Cutting a C₁₅H₉ radical with three pentagons and one heptagon into fragments: lower bounds in the Hubbard model

The molecule is C₁₅H₉, with the SMILES [CH]1C=CC2=CC3=CC=C4C=CC(=C43)C=C12. Its 15 carbons, numbered in that order, have one π orbital each, and the 18 bonds are 1–2–…–13, 14–15, 1–15, 4–15, 6–13, 9–13 and 12–14. The Hamiltonian is H = −t Σ hᵢⱼ + U Σ nᵢ↑nᵢ↓, where hᵢⱼ = Σσ (c†ᵢσ cⱼσ + h.c.) hops along a bond. Here t = 1 and U = 6, so energies are in units of t.

We bound E₀, the lowest energy of this finite lattice model with 15 π electrons, using interacting pieces of at most seven atoms.

Bounds are rounded outwards (lower ones down, upper ones up, after a tiny safety margin that can shift even round values). Gaps and percentages come from the printed numbers.

From above, the best determinant found gives −5.226 and a matrix-product state of bond dimension 200 gives E₀ ≤ −6.813, with a hopping energy of −12.5. For a lower bound, put xᵢ = nᵢ − 1 and qᵢ = xᵢ²/2. Since Σxᵢ = 0, the on-site terms equal 6Σqᵢ, and any multiple μΣxᵢ can be subtracted. If H is cut into pieces, E₀ is at least the sum of their lowest eigenvalues, each taken over all electron numbers N and spins S (Anderson's bound).

Start with the bonds. Each term is shared equally among those of the 18 pieces that contain it. Here μ = 0. Like pieces share a row.

piece | how many | N, S | energy ≥
−h₁₂ + 3(q₁ + q₂) | 4 | 2, 0 | −1.0001
−h₁,₁₅ + 3q₁ + 2q₁₅ | 10 | 2, 0 | −1.1085
−h₄,₁₅ + 2(q₄ + q₁₅) | 4 | 2, 0 | −1.2361

So E₀ ≥ −4×1.0001 − 10×1.1085 − 4×1.2361 = −20.0298. The pieces' ground states disagree: ⟨q₄⟩ is 0.117 in {3, 4} but 0.138 in {4, 15} (the symmetry-averaged trial state has 0.071). Moving a little of a term to the piece where it contributes the higher energy raises the sum.

The next table tunes the shares, then adds a free-electron piece that spans the whole graph (its minimum is −Σ|one-electron levels|), and then lets overlapping pieces trade terms Sᵢ·Sⱼ, xᵢxⱼ and longer hops that cancel in the sum. Each entry has its own tuned μ.

pieces | how many | atoms in each | equal | tuned | free piece | trades | gap/hopping energy | seconds
bonds | 18 | 2 | −20.03 | −19.96 | −15.98 | −15.98 | 73% | 2.7
stars (an atom and its neighbours) | 15 | 3–4 | −11.40 | −9.31 | −9.31 | −9.19 | 19% | 4.1
connected triples | 27 | 3 | −12.79 | −11.15 | −11.15 | −11.05 | 34% | 7.4
pentagons and heptagons | 4 | 5–7 | −8.83 | −8.78 | −8.78 | −8.74 | 15% | 70
connected sets of four | 46 | 4 | −12.43 | −9.06 | −9.06 | −8.28 | 12% | 35
bonds with all their neighbours | 18 | 4–6 | −10.89 | −8.58 | −8.58 | −7.83 | 8.1% | 49

For the bonds with all their neighbours, the three steps remove 57%, 0% and 18% of the equal shares' gap. The connected sets of four end above the pentagons and heptagons, although the latter have up to seven atoms.

Here is a whole certificate on the bonds with all their neighbours, with the shares from the column “tuned” rounded. Here μ = 0. Three pieces are left with no terms. Copies are images under the symmetry (1↔3, 4↔15, 5↔14, 6↔12, 7↔11, 8↔10). A piece's slack is its mean in the symmetry-averaged trial state less its bound.

piece | copies | N, S | energy ≥ | slack
−0.35h₁₂ − 0.5h₂₃ − 0.2h₃₄ + 0.6q₁ + 2.85q₂ + 2.8q₃ − 0.1q₄ | 2 | 4, 0 | −0.532 | 0.093
−0.15(h₁₂ + h₄,₁₅) − 0.35h₁,₁₅ − 0.2h₁₄,₁₅ + 1.9q₁ + 0.15q₂ − 0.05q₄ + 0.35q₁₄ + 1.75q₁₅ | 2 | 4, 0 or 6, 0 | −0.414 | 0.082
−0.45h₁,₁₅ − 0.35h₄,₁₅ − 0.3h₁₂,₁₄ − 0.8h₁₄,₁₅ + 0.7q₁ + 0.15q₄ + 4.35q₁₄ + 4.25q₁₅ | 2 | 5, 1/2 | −0.883 | 0.167
−0.45(h₅₆ + h₇₈) − 0.75h₆₇ − 0.3h₆,₁₃ + 0.8q₅ + 3.7q₆ + 4.7q₇ + 0.55q₈ − 0.05q₁₃ | 2 | 5, 1/2 | −0.941 | 0.208
−0.25h₅₆ − 0.2(h₆₇ + h₉,₁₃) − 0.45h₆,₁₃ − 0.15h₁₂,₁₃ + 0.5q₅ + 2.3q₆ + 0.2q₇ + 0.05q₉ + 2.55q₁₃ | 2 | 6, 0 | −0.558 | 0.151
−0.05(h₆₇ + h₈₉) − 0.1h₇₈ + 0.45q₇ + 0.6q₈ + 0.05q₉ | 2 | 4, 0 | −0.108 | 0.023
−0.1(h₆,₁₃ + h₈₉ + h₉,₁₀ + h₁₂,₁₃) − 0.2h₉,₁₃ + 0.1(q₈ + q₁₀) + 0.9q₉ + q₁₃ | 1 | tie, 5 to 7 electrons | −0.323 | 0.100
−0.45h₇₈ − 0.6h₈₉ − 0.25h₉,₁₀ − 0.2h₉,₁₃ + 0.65q₇ + 4.45q₈ + 2.45q₉ + 0.3q₁₀ | 2 | 5, 1/2 | −0.719 | 0.137

So E₀ ≥ −2×0.532 − 2×0.414 − 2×0.883 − 2×0.941 − 2×0.558 − 2×0.108 − 0.323 − 2×0.719 = −8.633. The slacks of all copies add up to 1.822, which is this certificate's gap up to rounding, and 23% of that lies in the piece on {5, 6, 7, 8, 13} and its image. The best entry in the table of all the cuts gives −7.83 ≤ E₀ ≤ −6.813.